Three electrons in a triple well, in one dimension

Three electrons (ħ = m = 1) move in the continuum on the whole line, in the potential v(x) = −4.5 exp(−(x + 2)²/0.5625) − 5 exp(−x²/0.5625) − 4 exp(−(x − 2)²/0.5625). They have the softened Coulomb repulsion w(r) = 0.5/√(r² + 0.0625). E is the lowest doublet, and E′ the lowest quartet.

Bounds, including those on v and orbital energies, are rounded outwards (lower ones down, upper ones up). Gaps come from the printed numbers.

Cutting the line at ±6 with Neumann conditions can only lower E, and v ≥ −0.001 outside. With one, two or three electrons out there, their repulsion dropped and the rest bounded as below, the energy is at least −6.087 − 0.001 = −6.088, −3.380 − 2 × 0.001 = −3.382 or −3 × 0.001 = −0.003. So a lower bound for |x| < 6 holds on the whole line, up to −6.088.

Inside the cuts, orbitals 1 to 4 have energies of at least −3.380, −2.851, −2.472, −0.874. Dropping w gives E ≥ −2 × 3.380 − 2.851 = −9.611.

A preliminary trial state gives E ≤ −8.23. Bazley's inequality w ≥ P[P(w + c)⁻¹P]⁻¹P − c holds for any projection P and shift c > 0. If P keeps the orbital products with energy under the cutoff −8.23 + 3c, all others stay at or above −8.23, and a finite matrix gives the bound. Projected singly, the pairs in the orbitals (1,1,2), even or odd under exchange, would trade means for harmonic means:
pair | number | ⟨w⟩ | 1/⟨1/(w + 0.5)⟩ − 0.5
(1,1) even | 1 | 0.941 | 0.732
(1,2) odd | 1.5 | 0.406 − 0.131 ≈ 0.275 | 0.260
(1,2) even | 0.5 | 0.406 + 0.131 ≈ 0.537 | 0.397
First order is about −9.611 + 0.941 + 1.5 × 0.275 + 0.5 × 0.537 ≈ −7.989. The cutoff −6.73 keeps twelve doublets and gives −8.292. The best trial state's main configurations in the first eight orbitals have these uncertified weights.
orbitals | energy | in that matrix's lowest state | in the best trial state
(1,1,2) | −2 × 3.380 − 2.851 = −9.611 | 0.6789 | 0.5717
(1,2,3) | −3.380 − 2.851 − 2.472 = −8.703 | 0.2313 | 0.3113
(1,1,3) | −2 × 3.380 − 2.472 = −9.232 | 0.0667 | 0.0862
(2,2,3) | −2 × 2.851 − 2.472 = −8.174 | 0.0061 | 0.0089
(1,2,2) | −3.380 − 2 × 2.851 = −9.082 | 0.0073 | 0.0073
(2,3,3) | −2.851 − 2 × 2.472 = −7.795 | 0.0048 | 0.0062
(1,1,4) | −2 × 3.380 − 0.874 = −7.634 | 0.0030 | 0.0034
all others | – | 0.0019 | 0.0050

Rayleigh–Ritz with walls at ±6 gives upper bounds, and gaps are relative to w's effect, 1.38.
c | cutoff | Neumann states | lower | upper | gap | time
0.5 | −6.73 | 12 | −8.292 | −8.221 | 5.1% | 30 ms
1 | −5.23 | 46 | −8.265 | −8.226 | 2.8% | 30 ms
2 | −2.23 | 170 | −8.246 | −8.232 | 1.0% | 50 ms
3 | 0.77 | 412 | −8.2406 | −8.2339 | 0.49% | 0.10 s
5 | 6.77 | 1178 | −8.2374 | −8.2348 | 0.19% | 0.67 s
So −8.2374 ≤ E ≤ −8.2348. Removing electrons in turn (the least spin is lowest, by Lieb–Mattis) leaves two electrons in [−6.08646, −6.08636], costing 2.14834 to 2.15104, then one electron in [−3.37961, −3.37960], costing 2.70675 to 2.70686.

The same method encloses the other state.
state | bound without w (inside the cuts) | main orbitals and weight | lower | upper | minus E
lowest quartet | −8.703 | (1,2,3), over 99% | −8.006939 | −8.006854 | [0.227861, 0.230546]

Other repulsions give:
w | E | E′ − E
0.05/√(r² + 0.0625) | [−9.44937, −9.44904] | [0.81781, 0.81816]
0.125/√(r² + 0.0625) | [−9.2150, −9.2131] | [0.68715, 0.68908]
0.25/√(r² + 0.0625) | [−8.8465, −8.8414] | [0.48974, 0.49492]
0.75/√(r² + 0.0625) | [−7.7971, −7.7927] | [0.12565, 0.13037]